Density-matrix bounds for SO₂⁻ as the S–O1 bond stretches, (5e, 4o)

The model geometry is C2v, with these bond lengths in Å: each S–O 1.53. Angle: O1–S–O2 116°. From there S–O1 is set to r = 1.53, 1.8, 2.2, 2.6, 3.1 and 3.8 Å, the pieces moving rigidly. At each point H is the Coulomb Hamiltonian of 5 electrons in the 4 natural orbitals of a ²A″ CASSCF/def2-SVP solution, with 14 inner orbitals (12 a′, 2 a″) kept full. This finite model is defined by its integrals in double precision, and its lower bounds say nothing about the continuum.

Orbitals at 1.53 Å (Cs labels; main atomic weights):
1 (a″): π(S–O1); O1 2p 70%, S 3p 23%
2 (a′): σ(S–O1); O1 2p 63%, S 3p 27%
3 (a″): π*(S–O); S 3p 55%, O1 2p 29%
4 (a′): σ*(S–O1); S 3p 41%, O1 2p 26%

E(r) is H's lowest doublet eigenvalue, in millihartree (mEh) from −546.939 hartree. The correlation energy will mean its depth below Φ, the high-spin determinant of these orbitals with most weight in that state. How do the lower bounds hold up along this path, and what do they prove about its shape?

Energy bounds are rounded outwards (lower ones down, upper ones up). The gaps and percentages that follow come from the printed numbers, and are rounded up where marked ≤.

⟨H⟩ is linear in the one- and two-electron density matrices (the moments), so its minimum under conditions that every state obeys is a lower bound, here certified in interval arithmetic. The minimizing moments are called the optimum. With annihilators a, occupations n = a†a and their total N, ⟨B†B⟩ ≥ 0 for any linear combination B of monomials aa (D), a†a† (Q) or a†a (G). For aaa (T1) or a†aa (T2), the three-electron terms cancel in ⟨B†B + BB†⟩ ≥ 0. With S_z = S = 1/2, the sum rules are ⟨X(N↑ − 3)⟩ = ⟨X(N↓ − 2)⟩ = ⟨XS₊⟩ = 0 for X = 1 or a†a.

Full CI gives the trial state Ψ (²A″), which is numerically exact, so the gaps below are the lower bounds' own slack.
r | natural occupations | weight of Φ | correlation energy | E ≤
1.53 Å | 1.99 1.97 1.01 0.03 | 0.98 | 34.9 | −34.612
1.8 Å | 1.96 1.92 1.04 0.08 | 0.94 | 64.3 | −7.358
2.2 Å | 1.97 1.84 1.03 0.16 | 0.90 | 70.3 | 44.510
2.6 Å | 1.99 1.65 1.00 0.35 | 0.78 | 94.2 | 71.670
3.1 Å | 2.00 1.32 1.00 0.68 | 0.57 | 169 | 86.031
3.8 Å | 2.00 1.10 1.00 0.90 | 0.43 | 243 | 91.78
At 3.1 Å and 3.8 Å, Φ is a poor reference. It may lie well above the Hartree–Fock determinant, which would make the relative gaps there look smaller.

Lower bounds, with each gap as a share of the correlation energy:
r | DQ | DQG | DQG+T1 | DQG+T1+T2
1.53 Å | −80.4 (131%) | −35.151 (1.5%) | −34.613 (≤ 0.0029%) | −34.613 (≤ 0.0029%)
1.8 Å | −106.1 (154%) | −10.54 (4.9%) | −7.359 (≤ 0.0016%) | −7.359 (≤ 0.0016%)
2.2 Å | −116.3 (229%) | 37.48 (10%) | 43.656 (1.2%) | 44.509 (≤ 0.0015%)
2.6 Å | −139 (224%) | 62.15 (10%) | 68.91 (2.9%) | 71.669 (≤ 0.0011%)
3.1 Å | −183 (159%) | 71.89 (8.4%) | 77.27 (5.2%) | 84.869 (0.69%)
3.8 Å | −218 (127%) | 69.9 (9.0%) | 75.78 (6.6%) | 83.51 (3.4%)
mean seconds | 0.02 | 0.03 | 0.04 | 0.1

Next is the DQG optimum, uncertified. An eigenvalue is the least value of a condition's mean square over B with coefficients of norm 1 (– if above −10⁻⁵). At 3.1 Å and 3.8 Å another doublet is so close that the optimum may resemble a mixture of states.
r | DQG gap | largest difference from Ψ's occupations | T1 eigenvalue | T2 eigenvalue | gap closed by T1
1.53 Å | 0.539 | 0.0014 | −0.00082 | −0.0012 | 99.8%
1.8 Å | 3.182 | 0.013 | −0.0056 | −0.0064 | 99.97%
2.2 Å | 7.03 | 0.040 | −0.026 | −0.027 | 88%
2.6 Å | 9.52 | 0.089 | −0.049 | −0.049 | 71%
3.1 Å | 14.141 | 0.25 | −0.048 | −0.050 | 38%
3.8 Å | 21.88 | 0.55 | −0.044 | −0.049 | 27%

At 1.53 Å, Ψ has the leading weights |2210⟩ 0.978, |1121⟩ 0.013, |2012⟩ 0.0086 (digits are occupations of that point's natural orbitals, in order). The DQG optimum violates T1, for example on orbitals 1 [π(S–O1)], 2 [σ(S–O1)], 3 [π*(S–O)] and 4 [σ*(S–O1)]. Take B₁ = a₄↓a₄↑a₃↓ and B₂ = a₄↓a₂↑a₁↓ (braces are anticommutators).
rounded mean of | Ψ | DQG
{B₁†, B₁} = n₃↓n₄↑n₄↓ + (1−n₃↓)(1−n₄↑)(1−n₄↓) = 1 − n₃↓ − n₄↑ − n₄↓ + n₃↓n₄↑ + n₃↓n₄↓ + n₄↑n₄↓ | 0.9781 | 0.9775
{B₂†, B₂} = n₁↓n₂↑n₄↓ + (1−n₁↓)(1−n₂↑)(1−n₄↓) | 0.0075 | 0.0077
{B₁†, B₂} = [n₄↓ + (1−n₄↓)]a†₃↓a†₄↑a₂↑a₁↓ = a†₃↓a†₄↑a₂↑a₁↓ | −0.0856 | −0.0887
In the last column the cross term's size exceeds the Cauchy–Schwarz limit √(0.9775×0.0077) = 0.0868. For B = B₁ + 10B₂, ⟨B†B + BB†⟩ = 0.9775 + 100×0.0077 − 20×0.0887 = −0.0265, against 0.0161 in Ψ. Alone, this 2×2 block gives E ≥ −35.117, closing 6.3% of the gap.

At 3.8 Å, where the DQG gap is largest in mEh, Ψ has the leading weights |2210⟩ 0.429, |2012⟩ 0.328, |2111⟩ 0.243. The DQG optimum violates T1, for example on orbitals 2 [σ(S–O1)], 3 [O1 2pπ] and 4 [σ*(S–O1)]. Take B₁ = a₄↓a₃↓a₃↑ and B₂ = a₃↓a₃↑a₂↓.
rounded mean of | Ψ | DQG
{B₁†, B₁} = n₃↑n₃↓n₄↓ + (1−n₃↑)(1−n₃↓)(1−n₄↓) = 1 − n₃↑ − n₃↓ − n₄↓ + n₃↑n₃↓ + n₃↑n₄↓ + n₃↓n₄↓ | 0.000 | 0.069
{B₂†, B₂} = n₂↓n₃↑n₃↓ + (1−n₂↓)(1−n₃↑)(1−n₃↓) | 0.000 | 0.051
{B₁†, B₂} = [n₃↑n₃↓ − (1−n₃↑)(1−n₃↓)]a†₄↓a₂↓ = −(1 − n₃↑ − n₃↓)a†₄↓a₂↓ | 0.000 | −0.099
In the last column the cross term's size exceeds the Cauchy–Schwarz limit √(0.069×0.051) = 0.059. For B = B₁ + B₂, ⟨B†B + BB†⟩ = 0.069 + 0.051 − 2×0.099 = −0.078, against 0.000 in Ψ. Alone, this 2×2 block gives E ≥ 70.9, closing 4.6% of the gap.

One point's lower bound and another's upper bound enclose E(3.8 Å) − E(1.53 Å), which the trial energies put at 126.392.
conditions | at least | at most | width over that
DQG | 69.9 − (−34.612) = 104.512 | 91.78 − (−35.151) = 126.931 | 18%
DQG+T1 | 75.78 − (−34.612) = 110.392 | 91.78 − (−34.613) = 126.393 | 13%
DQG+T1+T2 | 83.51 − (−34.612) = 118.122 | 91.78 − (−34.613) = 126.393 | 6.5%
DQG proves that 1.53 Å is the lowest of these points in this orbital space, whereas DQ cannot rule out 1.8 Å, 2.2 Å, 2.6 Å, 3.1 Å or 3.8 Å.